A one-dimensional mixture of one Bose gas and two Fermi gases with contact repulsion

Spinless particles fill an infinite line, with ħ = 1, total density 1 and pair potentials λc δ(x − x′). We bound the ground-state energy per particle, E, at λ = 0.02, 0.1, 0.5 and 2.

Species | Density | Mass | c with A | c with B | c with C
A (boson) | 0.1 | 1 | 2 | 2 | 2
B (fermion) | 0.5 | 1.25 | 2 | – | 2
C (fermion) | 0.4 | 1 | 2 | 2 | –

Bounds on E and e(γ) are rounded outwards (lower ones down, upper ones up). Gaps come from the printed numbers.

A Lieb–Liniger gas of density n, inverse mass μ and coupling g has the energy density μn³e(γ)/2, with γ = g/(μn). Here e rises from γ at weak coupling to π²/3, and is enclosed from its integral equation, at the unrounded γ. The lowest state of any symmetry is bosonic, so this is a lower bound for any set of species that share μ and g. Split H into such pieces, where the μ's of those that hold a species add to at most its 1/mass, and the g's of those that hold a pair to at most its λc. The pieces' energies add to a lower bound. Like fermions never meet, so their coupling counts as ∞.

λ | Piece | n | μ | g | γ | e(γ) ≥ | Energy
0.02 | ABC | 1 | 0.012 | 0.04 | 3.33 | 1.4359 | 0.00862
0.02 | B | 0.5 | 0.788 | ∞ | ∞ | 3.2898 | 0.16202
0.02 | C | 0.4 | 0.988 | ∞ | ∞ | 3.2898 | 0.10401
So E ≥ 0.2746.
0.1 | ABC | 1 | 0.061 | 0.2 | 3.28 | 1.422 | 0.04337
0.1 | B | 0.5 | 0.739 | ∞ | ∞ | 3.289 | 0.15191
0.1 | C | 0.4 | 0.939 | ∞ | ∞ | 3.289 | 0.09883
So E ≥ 0.2941.
0.5 | ABC | 1 | 0.31 | 1 | 3.23 | 1.409 | 0.2184
0.5 | B | 0.5 | 0.49 | ∞ | ∞ | 3.289 | 0.1007
0.5 | C | 0.4 | 0.69 | ∞ | ∞ | 3.289 | 0.0726
So E ≥ 0.391.
2 | ABC | 1 | 0.8 | 4 | 5.00 | 1.768 | 0.707
2 | C | 0.4 | 0.2 | ∞ | ∞ | 3.289 | 0.021
So E ≥ 0.72.

From above, a group of species shares one Lieb–Liniger wavefunction, with μ averaged over its particles and g over its pairs. Groups that overlap are independent, and add the mean field λc n n′ for each two of their species. Separate domains divide the line; n is then the density inside one, and its energy is weighted by its share.

λ | Group | Domain (share) | n | μ | g | γ | e(γ) ≤ | Energy
0.02 | A | 1 (1) | 0.1 | 1 | 0.04 | 0.400 | 0.3030 | 0.00015
0.02 | B | 1 (1) | 0.5 | 0.8 | ∞ | ∞ | 3.290 | 0.16450
0.02 | C | 1 (1) | 0.4 | 1 | ∞ | ∞ | 3.290 | 0.10528
Mean field adds 0.01160, so E ≤ 0.2816.
0.1 | A | 1 (1) | 0.1 | 1 | 0.2 | 2.00 | 1.0504 | 0.000525
0.1 | B | 1 (1) | 0.5 | 0.8 | ∞ | ∞ | 3.2899 | 0.164495
0.1 | C | 1 (1) | 0.4 | 1 | ∞ | ∞ | 3.2899 | 0.105277
Mean field adds 0.058000, so E ≤ 0.3283.
0.5 | A | 1 (1) | 0.1 | 1 | 1 | 10.0 | 2.311 | 0.0012
0.5 | B | 1 (1) | 0.5 | 0.8 | ∞ | ∞ | 3.290 | 0.1645
0.5 | C | 1 (1) | 0.4 | 1 | ∞ | ∞ | 3.290 | 0.1053
Mean field adds 0.2900, so E ≤ 0.561.
2 | A | 1 (0.09) | 10/9 | 1 | 4 | 3.60 | 1.499 | 0.093
2 | B | 2 (0.91) | 50/91 | 0.8 | ∞ | ∞ | 3.290 | 0.199
2 | C | 2 (0.91) | 40/91 | 1 | ∞ | ∞ | 3.290 | 0.127
Mean field adds 0.879, so E ≤ 1.30.

Method | λ = 0.02 | λ = 0.1 | λ = 0.5 | λ = 2
E ≥, pieces of one species (0.03 s per λ) | 0.2699 | 0.2702 | 0.270 | 0.27
E ≥, pieces of up to two species (0.05 s) | 0.2730 | 0.2862 | 0.352 | 0.58
E ≥, pieces of up to three species (0.06 s) | 0.2746 | 0.2941 | 0.391 | 0.72
E ≤, all independent | 0.2816 | 0.3283 | 0.561 | 1.44
E ≤, one group | 1.4805 | 1.4805 | 1.481 | 1.49
E ≤, all apart | 1.1027 | 1.1514 | 1.247 | 1.36
E ≤, best grouping | 0.2816 | 0.3283 | 0.561 | 1.30
best gap/upper bound | 2.5% | 10% | 30% | 45%